Casimir bounds for Fe₁₃ as a 13-site fragment of the kagome lattice

All 13 sites are Fe³⁺ (s = 5/2). H = Σ J Sᵢ·Sⱼ over 16 bonds (model values, cm⁻¹):
J = 20 on 1–2, 1–4, 2–3, 2–4, 4–5, 4–6, 5–6, 6–7, 7–8, 8–9, 8–10, 9–10, 10–12, 10–13, 11–12, 12–13
Bound E₀, the lowest of its 1.3×10¹⁰ energies, by splitting H into solvable pieces.

Bounds, including those in the coupled state's steps, are rounded outwards (lower ones down, upper ones up). Gaps, the slack and its shares come from the printed numbers.

If H is a sum of pieces, E₀ is at least the sum of their lowest eigenvalues. S(A) sums the spins on the sites A, so S(A)² = Σ s(s+1) + 2Σ Sᵢ·Sⱼ. Two such spins of sizes a and b, coupled to c (written a ⊗ b → c), have S(A)·S(B) = [c(c+1) − a(a+1) − b(b+1)]/2. Images are under (1 13)(2 12)(3 11)(4 10)(5 9)(6 8).

Minimizing each bond, E₀ ≥ −16×20×(5/2)×(5/2 + 1) = −2800. That would need S₄·S(1,2,5,6) = −4×8.75 = −35, below its minimum −27.5.

A star is a site with some of its neighbours. A linear program shares the couplings among stars:
  20 S₄·S(1,2,5,6) ≥ −20×(5/2)×(10 + 1) = −550; likewise S₁₀·S(8,9,12,13)
  20 S₂·S(1,3) ≥ −20×(5/2)×(5 + 1) = −300; likewise S₁₂·S(11,13)
  20 S₆·S(5,7) ≥ −20×(5/2)×(5 + 1) = −300; likewise S₈·S(7,9)
So E₀ ≥ −2×550 − 2×300 − 2×300 = −2300. No weights do better: ⟨Sᵢ·Sⱼ⟩ = −7.5 on 1–2, 1–4, 2–3, 4–5, 5–6, 6–7, 7–8, 8–9, 9–10, 10–13, 11–12, 12–13; −6.25 on 2–4, 4–6, 8–10, 10–12 obeys all such inequalities at this energy. But it makes S(1,2,4)² = 26.25 + 2×(−2×7.5 − 6.25) = −16.25, below its minimum 0.75.

Adding triangles:
  10 S(1,2,4)² ≥ 10×(1/2)×(3/2) = 7.5; likewise S(10,12,13)²
  10 S(4,5,6)² ≥ 10×(1/2)×(3/2) = 7.5; likewise S(8,9,10)²
  20 S₇·S(6,8) ≥ −20×(5/2)×(5 + 1) = −300
  20 S₂·S₃ ≥ −20×(5/2)×(5/2 + 1) = −175; likewise S₁₁·S₁₂
Subtract the squares' s(s+1) terms, 120×8.75 = 1050. So E₀ ≥ 2×7.5 + 2×7.5 − 300 − 2×175 − 1050 = −1670.

Any state's mean energy bounds E₀ from above. A collinear state with 2, 4, 7, 10, 11 down frustrates 2–4, 5–6, 8–9, 12–13 and gives −12×125 + 4×125 = −1000. In a coupled state Sᵢ acts as gᵢS(A) (projection theorem), with g = 1 at first. Joining A to B adds the energy K times the product S(A)·S(B), where K = Σ J gᵢgⱼ over the bonds between them:
  Align S(5,7) to 5: g = 1/2.
  Align S(8,13) to 5: g = 1/2.
  Align S(9,12) to 5: g = 1/2.
  S₁ with S₄, 5/2 ⊗ 5/2 → 2: product (6 − 8.75 − 8.75)/2 = −5.75, K = 20, energy −115; g scales by 1/2 and 1/2.
  S(5,7) with S₆, 5 ⊗ 5/2 → 5/2: product (8.75 − 30 − 8.75)/2 = −15, K = 2×20×(1/2) = 20, energy −300; g scales by (30 − 15)/8.75 = 12/7 and −5/7.
  S(5,6,7) with S(8,13), 5/2 ⊗ 5 → 5/2: product (8.75 − 8.75 − 30)/2 = −15, K = 20×(1/2)×(6/7) = 60/7, energy −900/7; g scales by (8.75 − 15)/8.75 = −5/7 and 12/7.
  S(1,4) with S₃, 2 ⊗ 5/2 → 9/2: product (24.75 − 6 − 8.75)/2 = 5, K = 0, energy 0; g scales by (6 + 5)/24.75 = 4/9 and 5/9.
  S(9,12) with S₁₁, 5 ⊗ 5/2 → 5/2: product (8.75 − 30 − 8.75)/2 = −15, K = 20×(1/2) = 10, energy −150; g scales by (30 − 15)/8.75 = 12/7 and −5/7.
  S(1,3,4) with S₂, 9/2 ⊗ 5/2 → 2: product (6 − 24.75 − 8.75)/2 = −13.75, K = 2×20×(2/9) + 20×(5/9) = 20, energy −275; g scales by (24.75 − 13.75)/6 = 11/6 and −5/6.
  S(5,6,7,8,13) with S(9,11,12), 5/2 ⊗ 5/2 → 3: product (12 − 8.75 − 8.75)/2 = −2.75, K = 2×20×(6/7)×(6/7) = 1440/49, energy −3960/49; g scales by 1/2 and 1/2.
  S(5…9,11,12,13) with S₁₀, 3 ⊗ 5/2 → 1/2: product (0.75 − 12 − 8.75)/2 = −10, K = 4×20×(3/7) = 240/7, energy −2400/7; g scales by (12 − 10)/0.75 = 8/3 and −5/3.
  S(1,2,3,4) with S(5…13), 2 ⊗ 1/2 → 5/2: product (8.75 − 6 − 0.75)/2 = 1, K = 20×(−40/49)×(11/27) + 20×(11/27)×(100/147) < −1.1, energy < −1.1.
So E₀ ≤ −115 − 300 − 900/7 − 150 − 275 − 3960/49 − 2400/7 − 1.1 < −1393.3, with S = 5/2.

method | certified E₀ | relative gap to −1495.6
16 bonds | ≥ −2800.0 | 87%
+ 43 stars | ≥ −2300.0 | 54%
+ 4 triangles | ≥ −1670.0 | 12%
+ mixtures of S(A)², S(B)², S(A)·S(B) on pairs, ≤ 6 connected sites, stars or bicliques (0.3 s) | ≥ −1652.8 | 11%
SDP, ⟨O†O⟩ ≥ 0 for O linear in the spins (42 moments, <0.1 s) | ≥ −1750.1 | 17%
SDP, O quadratic (1611 moments, 2 s) | ≥ −1534.3 | 2.6%
collinear | ≤ −1000.0 | 33%
coupled | ≤ −1393.3 | 6.8%
matrix-product state (80 multiplets kept, S = 7/2, 5 s) | ≤ −1495.6 | 0

Uncertified ⟨Sᵢ·Sⱼ⟩, averaged over images, in the matrix-product state (coupled state in brackets): −4.02 (−2.54) on 1–2, −4.53 (−5.02) on 1–4, −7.81 (−7.57) on 2–3, −2.45 (−3.67) on 2–4, −4.85 (−2.31) on 4–5, −2.58 (−2.00) on 4–6, −3.93 (−4.76) on 5–6, −7.21 (−6.96) on 6–7. The last split's slack, −1495.6 + 1670 = 174.4, divides among its pieces by how far their means in that state (from unrounded correlations) exceed their minima:
piece | mean | minimum | share with images
10 S(1,2,4)² | 42.4 | 7.5 | 40%
10 S(4,5,6)² | 35 | 7.5 | 32%
20 S₂·S₃ | −156.2 | −175 | 22%
20 S₇·S(6,8) | −288.4 | −300 | 7%
Rounding makes the shares total 101%.